Free energy of a spin-1/2 Heisenberg cluster of seven sites

Quantum spins a, b, c, d, e, f, g of size 1/2 have H = ΣJ S·S′ = a·b + a·d + a·e + a·f + 3 (b·c + b·g + c·d + c·f + d·e). With ħ and Boltzmann's constant 1, bound F = −T ln Z at T = 2.

Bounds are rounded outwards (lower ones down, upper ones up), and the gaps between them come from the printed numbers.

There are 2⁷ = 128 states. With X = S(S + 1) = 3/4, the means mₙ of Hⁿ over them are m₁ = 0, m₂ = ΣJ²XX′/3 = (4×(3/4)² + 5×9×(3/4)²)/3 = 147/16 and, with one triangle, ade, m₃ = (2/3)ΣΠ(JX) − ΣJ³XX′/6 = (2/3)(81/64) − (1251/16)/6 = −195/16. Exact integer traces give the next ones as 52797/256, −88455/128, 28676127/4096, −147287553/4096.

Adding angular momenta, a·(b + d + e + f) ≥ −3/2, 3 c·(b + f) ≥ −3, 3 b·g ≥ −9/4 and 3 d·(c + e) ≥ −3, so H ≥ −39/4. Parallel spins give the ceiling 19/4.

Z/128 is the mean over the spectrum of φ(x) = exp(−(1/2)x), whose derivatives alternate in sign. A Gauss, Radau or Lobatto rule replaces the spectrum by a few weighted nodes with the same first K moments. It fixes none, one or both of those two ends as nodes, and the others are the roots of an orthogonal polynomial. By Hermite's remainder it overestimates Z if it has a node at −39/4, and otherwise underestimates it.
K = 2: Radau gives (49/556) φ(−39/4) + (507/556) φ(49/52) ≈ 11.54 + 0.57, so F ≥ −14.693.
   Radau gives (361/508) φ(−147/76) + (147/508) φ(19/4) ≈ 1.869 + 0.027, so F ≤ −10.983.
K = 3: Lobatto gives 0.037984 φ(−39/4) + 0.7420 φ(−10/11) + 0.2200 φ(19/4) ≈ 4.975 + 1.169 + 0.020, so F ≥ −13.342.
   Gauss, from the roots of 784x² + 1040x − 7203, gives 0.3931 φ(−3.766) + 0.6069 φ(2.440) ≈ 2.584 + 0.179, so F ≤ −11.736.
K = 4: Radau, from the roots of 50832x² − 10712x − 393385, gives 0.016207 φ(−39/4) + 0.48213 φ(−2.6785) + 0.50166 φ(2.8893) ≈ 2.123 + 1.840 + 0.118, so F ≥ −12.517.
   Radau, from the roots of 41136x² + 168776x − 157035, gives 0.23631 φ(−4.8844) + 0.62324 φ(0.78156) + 0.14045 φ(19/4) ≈ 2.717 + 0.422 + 0.013, so F ≤ −12.000.
K = 5: Lobatto, from the roots of 374736x² + 975984x − 1941005, gives 0.0078027 φ(−39/4) + 0.31225 φ(−3.9243) + 0.56216 φ(1.320) + 0.11779 φ(19/4) ≈ 1.022 + 2.222 + 0.291 + 0.011, so F ≥ −12.236.
   Gauss, from the roots of x³ + 2.89133x² − 18.6123x − 14.3766, gives 0.1444 φ(−5.710) + 0.5176 φ(−0.7129) + 0.3380 φ(3.532) ≈ 2.509 + 0.739 + 0.058, so F ≤ −12.095.
K = 6: Radau, from the roots of x³ + 0.9842x² − 18.21x + 0.3823, gives 0.004215 φ(−39/4) + 0.21047 φ(−4.7970) + 0.5110 φ(0.02102) + 0.2743 φ(3.792) ≈ 0.5521 + 2.3166 + 0.5057 + 0.0412, so F ≥ −12.161.
   Radau, from the roots of x³ + 6.4743x² − 3.9117x − 28.054, gives 0.085255 φ(−6.4007) + 0.3789 φ(−2.131) + 0.4427 φ(2.057) + 0.09312 φ(19/4) ≈ 2.092 + 1.100 + 0.158 + 0.009, so F ≤ −12.127.

Twenty traces took <0.01 s. Gaps are relative to −T ln 128 − F, which is 2.43 at the last row's midpoint, and K = 11 is skipped.
K | F ≥ | F ≤ | gap
6 | −12.161 | −12.127 | 1.4%
7 | −12.1394 | −12.1332 | 0.26%
8 | −12.1361 | −12.1348 | 0.053%
9 | −12.13530 | −12.13511 | 0.0078%
10 | −12.135191 | −12.135163 | 0.0012%
12 | −12.13516940 | −12.13516903 | 1.5×10⁻⁵%
For the lower bound at K = 6, the bond-by-bond floor −57/4 gives −12.220, and the floor −7.69 from a certified diagonalization gives −12.144.

The susceptibility has χT = tr M²e^(−H/T)/Z, with M = ΣSᶻ. The same rules bound that trace, on the spectrum weighted by M², and it is divided by the opposite bound on Z. The mean of M² over all states is ΣX/3 = 7/4, that of M²H is (2/9)ΣJXX′ = 19/8, and higher powers of H give 1109/64, 4525/128, 323915/1024, 1100359/2048. With K = 12:
T | F ≥ | F ≤ | χT ≥ | χT ≤
8 | −39.418 | −39.417 | 1.465 | 1.466
4 | −20.641 | −20.640 | 1.216 | 1.217
2 | −12.136 | −12.135 | 0.844 | 0.845
1 | −8.975 | −8.973 | 0.469 | 0.470
1/2 | −8.13 | −8.08 | 0.25 | 0.35